Extinction rate of a population with infection, infection at distance 2 and hopping

Each site of an infinite chain is empty (0) or holds a particle (1). Strings of adjacent sites change as follows, with * for any site, which stays as it is:
1 → 0 at rate 1
10 → 11 and 01 → 11 at rate 0.5 each
1*0 → 1*1 and 0*1 → 1*1 at rate 2 each
10 → 01 and 01 → 10 at rate 0.5 each
Bound the gap α above the empty state: the supremum of the rates at which the mean particle number decays exponentially from every finite start.

Bounds are rounded outwards (lower ones down, upper ones up).

Let [w] count the occurrences of a pattern w, with * for any site, and let a prime denote the expected rate of change. Empty sites can be eliminated, as in [10] = [1] − [11]. Then
[1]′ = 4[1] − [11] − 4[1*1]
[11]′ = [1] + 2[1*1] − 5[111] + 4[1**1] − 2[1*11] − 2[11*1]
[1*1]′ = 4[1] + 2[11] − 8[1*1] − [111] + 2[1**1] − 0.5[1*11] − 0.5[11*1] + 4[1***1] − 4[1*1*1]
[111]′ = 5[11] + [1*1] − 10[111] + 3[1*11] + 3[11*1] − 5[1111] + 2[1**11] − 2[1*111] + 2[11**1] − 2[111*1]

Lower bounds. These equations need not close. It is enough to find a combination F, at least a multiple of the particle number, with F′ ≤ −γF in every finite configuration; then α ≥ γ.
- F = [1] has F′ = 4[1] − [11] − 4[1*1]. On the configurations 1, 11, 101, 111, 1001, 1011, 1101, 1111, −F′/F is −4.00, −3.50, −2.00, −2.00, −4.00, −2.33, −2.33, −1.25. In general −F′ + 4F = [11] + 4[101] + 4[111] ≥ 0, which does not show decay.
- F = 4[1] − [11] = 3[1] + [01] has F′ = 15[1] − 4[11] − 18[1*1] + 5[111] − 4[1**1] + 2[1*11] + 2[11*1]. On the configurations 1, 11, 101, 111, 1001, 1011, 1101, 1111, −F′/F is −3.75, −3.71, −1.50, −2.40, −3.25, −1.91, −1.91, −1.69. In general −F′ + 3.75F = 0.25[11] + 18[101] + 13[111] + 4[1001] + 2[1011] + 2[1101] ≥ 0, which does not show decay.
- F = 4[1] − 2[11] − 2[1*1] + [111] = [1] + [01] + 2[001] + [011] has F′ = 6[1] − 3[11] − 3[1*1] + 2[111] − 12[1**1] + 8[1*11] + 8[11*1] − 5[1111] − 8[1***1] + 2[1**11] + 8[1*1*1] − 2[1*111] + 2[11**1] − 2[111*1]. On the configurations 1, 11, 101, 111, 1001, 1011, 1101, 1111, −F′/F is −1.50, −1.50, −1.50, −1.57, 0, −1.00, −1.00, −1.50. In general −F′ + 1.58F = 0.06[01] + 0.1[101] + 0.42[0110] + 12.26[1001] + 4[1011] + 3.74[1101] + 0.58[1111] + 0.26[01000] + 8[10001] + 6[10011] + 5.74[11001] + 4[11011] ≥ 0, which does not show decay.

Upper bounds. Ending the process once its particles span more than 3 sites only speeds the decay. The shapes 1, 11, 101, 111 then have the generator G = [[−6,1,4,0], [2,−12,1,5], [2,1,−10,1], [0,2,1,−13]]. The vector f = (24, 9, 10, 3) has −Gf = (95, 35, 40, 11) ≤ 4.00f, so α ≤ 4.00. Widths 2, 4, 6, 9, 12 with f optimized give 5.69, 3.57, 2.81, 2.32, 2.07 (the last in 4 s).

An F with F′ ≥ −γF likewise gives α ≤ γ. Linear programs over the patterns up to each length, verified in integers, give:
length | α ≥ | α ≤ | seconds
1 | fails (≈ −4.0) | 1.00 | 0.2
2 | fails (≈ −3.7) | 0.698 | 0.2
3 | fails (≈ −1.5) | 0.158 | 0.2
4 | fails (≈ −0.84) | 0.0781 | 0.2
5 | fails (≈ −0.51) | 0.0327 | 0.4
6 | fails (≈ −0.33) | 0.0166 | 0.7
8 | fails (≈ −0.15) | 0.00421 | 12

So α ≤ 0.00421, and none of these lower bounds is positive.